Vibrational levels v = 0 to 4 of ¹⁰B³¹P⁻

The ²Σ⁺ state of ¹⁰B³¹P⁻, not rotating and with electron spin ignored, is modelled in cm⁻¹ on the whole line by

H = −5.703 d²/dx² + V, V = 48870y² − 1300y³ − 600y⁴ − 100y⁵ + 1000y⁶, y = 1 − e⁻ˣ < 1.

Here x = 1.6(r − 1.711) for a bond length r in Å, and the reduced mass 7.5668 u gives the kinetic coefficient K = 5.703. V was fitted to CCSD(T)/def2-TZVPPD energies from 1.47 to 2.05 Å (rms error 0.3 cm⁻¹ about its unrounded minimum) and made to keep a single well outside that range; the rounded numbers define H.

Enclose the eigenvalues E₀ < … < E₄. Could a single Morse curve have these 5 levels? All claims are about this model, not about experiment.

Bounds, including derived ones and any figure marked "at least", are rounded outwards (lower ones down, upper ones up). Unless stated otherwise, widths and differences come from the printed numbers.

A lower bound on E₄ from a trial function needs one on E₅ first. The Morse curve M = 47800y² − 7 lies under V, since V − M ≈ 7 + 1070y² − 1300y³ − 600y⁴ − 100y⁵ + 1000y⁶ is never negative for y ≤ 1 (Sturm's theorem). Its levels, 1044.229(v + ½) − 5.703(v + ½)² − 7, are lower bounds by the min–max principle: E₀ ≥ 513.6, E₁ ≥ 1546.5, E₂ ≥ 2567.9, E₃ ≥ 3577.9, E₄ ≥ 4576.5 and E₅ ≥ 5563.7.

As trial functions take φ_v = exp(−(91.93 − v)x − 92.5e⁻ˣ) L_v^(183.86 − 2v)(185e⁻ˣ), with L a Laguerre polynomial. They are the eigenfunctions of a Morse curve close to 48796(y − 0.000757)², and their mean energies ε and variances σ² are rational. Kato's inequalities, ε − σ²/(β − ε) ≤ E_v ≤ ε + σ²/(ε − α) for E_(v−1) ≤ α < ε < β ≤ E_(v+1), pass each level's best bound so far to its neighbour. Going down, the first step is 4629.3587 − 83.28/(5563.7 − 4629.3587) for E₄. Going up from E₀ ≤ 526.425, the first step is 1570.1899 + 33.02/1043.7649 for E₁.

v | ε | σ² | lower | upper
0 | 526.4246 | 16.94 | 526.408 | 526.425
1 | 1570.1899 | 33.02 | 1570.157 | 1570.222
2 | 2601.9187 | 29.17 | 2601.890 | 2601.947
3 | 3621.6341 | 36.06 | 3621.598 | 3621.670
4 | 4629.3587 | 83.28 | 4629.269 | 4629.442

Lehmann's method uses all functions at once: if (H − λ)(H − 5563.7) is negative on a j-dimensional space, at least j levels lie between λ and 5563.7, and as at most 5 lie below that, E_(5−j) > λ. Take exp(−(87.93 + k)x − 92.5e⁻ˣ) for k = 0, …, N − 1, which span φ₀ to φ₄ at N = 5. With Ritz values from above, the widths, in parts per million of the fundamental (1044 cm⁻¹), are as follows. The first row is the table above, and the others are taken before rounding. Only the first row's time includes optimizing the exponents.

functions | E₀ | E₁ | E₂ | E₃ | E₄ | time
one each | 16 | 62 | 55 | 69 | 170 | 600 ms
N = 5 | 0.0038 | 0.28 | 4.9 | 15 | 77 | 7 ms
N = 9 | <0.001 | <0.001 | <0.001 | <0.001 | 0.25 | 8 ms
N = 13 | <0.001 | <0.001 | <0.001 | <0.001 | <0.001 | 10 ms

Combining the same 5 functions divides the width by 4200 for E₀, and by 2.2 for E₄. For v = 1 and 2, ε is provably below E_v (by up to 0.0037), so the mean alone would have been a false upper bound. The best of these enclosures for ¹⁰B³¹P⁻, rounded outwards, are:

v | E_v | E_v − 2E_(v−1) + E_(v−2)
0 | [526.4094, 526.4095] | –
1 | [1570.1915, 1570.1916] | –
2 | [2601.9224, 2601.9225] | [−12.0514, −12.0510]
3 | [3621.6250, 3621.6251] | [−12.0285, −12.0281]
4 | [4629.3219, 4629.3220] | [−12.0059, −12.0055]

A Morse spectrum has equal second differences, so these levels are not one. Extrapolating it from the lowest three gives 6E₂ − 8E₁ + 3E₀ for v = 4. That lies in [4629.2298, 4629.2315], and is too low by at least 0.090 cm⁻¹.

Gaps and ratios use the printed bounds unless stated. Intermediate decimals and uncertified values are each rounded from full precision.